Sum-rule bounds on the polarizability of cis-HAsAsH

HAsAsH is a chain H–As–As–H with dihedral angle τ (0° is cis), with its middle bond along z, lying in the yz plane when planar. It has As–H = 1.53 Å, As–As = 2.27 Å, ∠HAsAs = 98° and τ = 0°. Ĥ is the Coulomb Hamiltonian of 8 electrons (60 more are frozen) in 8 orbitals: 12a₁² 12b₂² 13a₁² 5b₁² of Hartree–Fock (RHF) in aug-cc-pVDZ, and the 4 virtual combinations spanning their coupled response to an electric field along z. Its rounded integrals define a finite-basis problem, not the continuum one. Energies are in Eh, with totals counted from E(RHF) = −4469.490 Eh. The Fock levels are 12a₁ −0.512 (61% on As), 12b₂ −0.399 (68% on As), 13a₁ −0.372 (100% on As), 5b₁ −0.325 (100% on As), v₁ −0.010, v₂ 0.111, v₃ 0.208 and v₄ 0.308. Percentages are uncertified weights of orbitals on sets of like atoms and, below, of vectors in excitations i → a of the RHF determinant (only the largest are listed).

ψ is the lowest of 480 ¹A₁ states (in C₂v). An excited state n, at ω above it, has strength s = |⟨n|Z|ψ⟩|², where Z sums the electrons' coordinates. Bound α_zz = 2Σs/ω in atomic units, from the sums m_k = Σsωᵏ, which are expectation values in ψ, and a sharp floor under ω. Bounds are rounded outwards. Widths are taken from the printed bounds; other table entries, intermediate steps and diagnostics use unrounded values.

Z takes ψ into 444 excited ¹B₂ states, as 39% 13a₁ → v₂, 33% 5b₁ → v₁ and 15% 12b₂ → v₃. The lowest (90% 5b₁ → v₁) has ω ≥ Δ = 0.190. Both ψ and Δ come from an untimed diagonalization, and are then verified. The sums are m₀ = 13.0071, m₁ = 4.23512, m₂ = 1.47323 and m₃ = 0.556007. Putting every ω at Δ gives Unsöld's α_zz ≤ 2m₀/Δ = 26.014/0.190 ≈ 137. The mean is a₁ = m₁/m₀ = 0.32560, so by convexity α_zz ≥ 26.014/0.32560 ≈ 79.8. With the variance b₁² = m₂/m₀ − a₁² ≈ 0.00725, the worst case is a 2×2 matrix with elements a₁, b₁ and a* that has one level at Δ. That needs a* = 0.190 + 0.00725/(0.32560 − 0.190) ≈ 0.243, so α_zz ≤ 26.014/(0.32560 − 0.00725/0.2434) ≈ 88.0. From m₃ the true element is a₂ ≈ 0.4841, and 26.014/(0.32560 − 0.00725/0.4841) ≈ 83.7 is a lower bound again. In general the sums through m_2k fix k Lanczos steps, and α_zz = 2m₀/(a₁ − b₁²/(a₂ − b₂²/…)). As the derivatives of 1/ω alternate in sign, this is too low when cut off after a_k (Gauss), and too high when closed by the a* that puts a pole at Δ (Radau):
k | a_k | b_k | a* | α_zz ≥ | ≤ | width/middle
1 | 0.3256 | 0.08513 | 0.2434 | 79.8 | 88.0 | 9.8%
2 | 0.4841 | 0.2998 | 0.5634 | 83.7 | 85.8 | 2.5%
3 | 0.7758 | 0.2853 | 0.5732 | 85.03 | 85.46 | 0.50%
4 | 0.9947 | 0.5289 | 0.8537 | 85.24 | 85.38 | 0.16%
5 | 1.209 | 0.5978 | 1.196 | 85.325 | 85.366 | 0.048%
6 | 1.595 | 0.6208 | 1.155 | 85.352 | 85.363 | 0.013%

The 6 steps take 1 ms. At k = 2, Gauss puts the rounded strengths 10.93 at 0.289 and 2.07 at 0.521, and Radau 2.52 at 0.190, 10.33 at 0.351 and 0.16 at 0.832. The uncertified spectrum's main lines are 1.92 at 0.191 (90% 5b₁ → v₁), 6.81 at 0.308 (82% 13a₁ → v₂) and 2.37 at 0.393 (82% 12b₂ → v₃). Radau's pole at Δ gives 31% of its bound, and the real level 24% of α_zz. The upper side has 21% of the unrounded slack. The oscillator strengths sum to 2m₁ = 8.47, against 8 active electrons.

For comparison, coupled Hartree–Fock with all electrons and all of aug-cc-pVDZ gives α_zz = 104 (uncertified). At a frequency ν < 0.190, 2/ω becomes 1/(ω − ν) + 1/(ω + ν). At k = 6, the ν² coefficient of α_zz lies in [1145.5, 1149.8], and α_zz(ν) in:
ν | k = 1 | k = 2 | k = 6
0.057 | [82.4, 93.0] | [86.9, 90.0] | [89.307, 89.338]
0.11 | [90.1, 112.0] | [97.0, 105.6] | [103.35, 103.59]
0.17 | [109, 256] | [124, 211] | [175, 189]

Changing As–As from 2.27 Å, with new orbitals:
As–As | Δ | m₀ | a₁ | b₁ | α_zz at k = 1 | at k = 6
2.00 Å | 0.224 | 12.35 | 0.3497 | 0.0738 | [70.6, 75.0] | [73.5546, 73.5592]
2.70 Å | 0.175 | 8.272 | 0.2850 | 0.124 | [58.0, 70.2] | [69.0133, 69.0177]

So α_zz is higher at 2.27 Å than at any other value shown.